Casimir bounds for Mn₈ as a Möbius ladder with 4 rungs

All 8 sites are Mn²⁺ (s = 5/2). H = Σ J Sᵢ·Sⱼ over 12 bonds (model values, cm⁻¹):
J = 6 on 1–5, 2–6, 3–7, 4–8
J = 4 on 1–2, 1–8, 2–3, 3–4, 4–5, 5–6, 6–7, 7–8
Bound E₀, the lowest of its 1,679,616 energies, by splitting H into solvable pieces.

Bounds are rounded outwards (lower ones down, upper ones up). Gaps, the slack and its shares come from the printed numbers.

If H is a sum of pieces, E₀ is at least the sum of their lowest eigenvalues. S(A) sums the spins on the sites A, so S(A)² = Σ s(s+1) + 2Σ Sᵢ·Sⱼ. Two such spins of sizes a and b, coupled to c (written a ⊗ b → c), have S(A)·S(B) = [c(c+1) − a(a+1) − b(b+1)]/2. Images are under the 16 symmetries generated by (2 8)(3 7)(4 6) and (1 2 3 4 5 6 7 8).

Minimizing each bond, E₀ ≥ −8×4×(5/2)×(5/2 + 1) − 4×6×(5/2)×(5/2 + 1) = −490. That would need S₁·S(2,5,8) = −3×8.75 = −26.25, below its minimum −21.25.

A star is a site with some of its neighbours. A linear program shares the couplings among stars:
  S₁·S(2,5,8) ≥ −(5/2)×(15/2 + 1) = −21.25 [8 images]
  S₁·S(2,5) ≥ −(5/2)×(5 + 1) = −15 [16 images]
Pairs in several pieces get their full J: 4×1 = 4 on 1–2; 6×1 = 6 on 1–5 (and pairs equivalent by symmetry). So E₀ ≥ −8×21.25 − 16×15 = −410. Bicliques such as S(1,4)·S(5,8) gain nothing.

S(A)², S(B)² and S(A)·S(B) commute, so mixed pieces are solvable too, bonded or not:
  2 S₁·S(2,5,8) + (5/13) S(2,5,8)² is least at 5/2 ⊗ 13/2 → 4: 2×(−75/4) + (5/13)×(195/4) = −75/4 [8 images]
  −(5/4) S(1,5)·S(3,7) + S(1,5)² + S(3,7)² is least at 0 ⊗ 0 → 0: −(5/4)×0 + 0 + 0 = 0 [2 images]
  −(10/13) S₁·S(4,6) + (25/104) S(4,6)² is least at 5/2 ⊗ 4 → 13/2: −(10/13)×10 + (25/104)×20 = −75/26 [8 images]
Pairs in several pieces get their full J: 2×2 = 4 on 1–2; 10/13 + 25/52 − 5/4 = 0 on 1–3; 2×10/13 − 2×10/13 = 0 on 1–4; 3×2 = 6 on 1–5 (and pairs equivalent by symmetry). Subtract the squares' s(s+1) terms, (274/13)×(35/4) = 4795/26. So E₀ ≥ −8×75/4 − 8×75/26 − 4795/26 = −715/2.

Any state's mean energy bounds E₀ from above. A collinear state with 2, 4, 5, 7 down frustrates 1–8, 4–5 and gives −4×37.5 − 6×25 + 2×25 = −250. In a coupled state Sᵢ acts as gᵢS(A) (projection theorem), with g = 1 at first. Joining A to B adds the energy K times the product S(A)·S(B), where K = Σ J gᵢgⱼ over the bonds between them:
  Align S(1,4) to 5: g = 1/2.
  Align S(2,7) to 5: g = 1/2.
  Align S(3,6) to 5: g = 1/2.
  Align S(5,8) to 5: g = 1/2.
  S(1,4) with S(5,8), 5 ⊗ 5 → 0: product (0 − 30 − 30)/2 = −30, K = 2×6×(1/2)×(1/2) + 2×4×(1/2)×(1/2) = 5, energy −150.
  S(2,7) with S(3,6), 5 ⊗ 5 → 0: product (0 − 30 − 30)/2 = −30, K = 2×4×(1/2)×(1/2) + 2×6×(1/2)×(1/2) = 5, energy −150.
So E₀ ≤ −2×150 = −300, with S = 0.

method | certified E₀ | relative gap to −339.82
12 bonds | ≥ −490.00 | 44%
+ 32 stars | ≥ −410.00 | 21%
+ 4 bicliques | ≥ −410.00 | 21%
18 pieces as above | ≥ −357.50 | 5.2%
SDP, ⟨O†O⟩ ≥ 0 for O linear in the spins (4 moments, <0.1 s) | ≥ −407.99 | 20%
SDP, O quadratic (42 moments, <0.1 s) | ≥ −345.06 | 1.5%
collinear | ≤ −250.00 | 26%
coupled | ≤ −300.00 | 12%
matrix-product state (80 multiplets kept, S = 0, 1 s) | ≤ −339.82 | 0

Uncertified ⟨Sᵢ·Sⱼ⟩, averaged over images, in the matrix-product state (coupled state in brackets): −4.92 (−3.75) on 1–2, −7.60 (−7.50) on 1–5. The last split's slack, −339.82 + 357.5 = 17.68, divides among its pieces by how far their means in that state (from unrounded correlations) exceed their minima:
piece | mean | minimum | share with images
−1.25 S(1,5)·S(3,7) + S(1,5)² + S(3,7)² | 4.65 | 0 | 53%
2 S₁·S(2,5,8) + (5/13) S(2,5,8)² | −18.09 | −18.75 | 30%
−(10/13) S₁·S(4,6) + (25/104) S(4,6)² | −2.495 | −75/26 | 18%
Rounding makes the shares total 101%.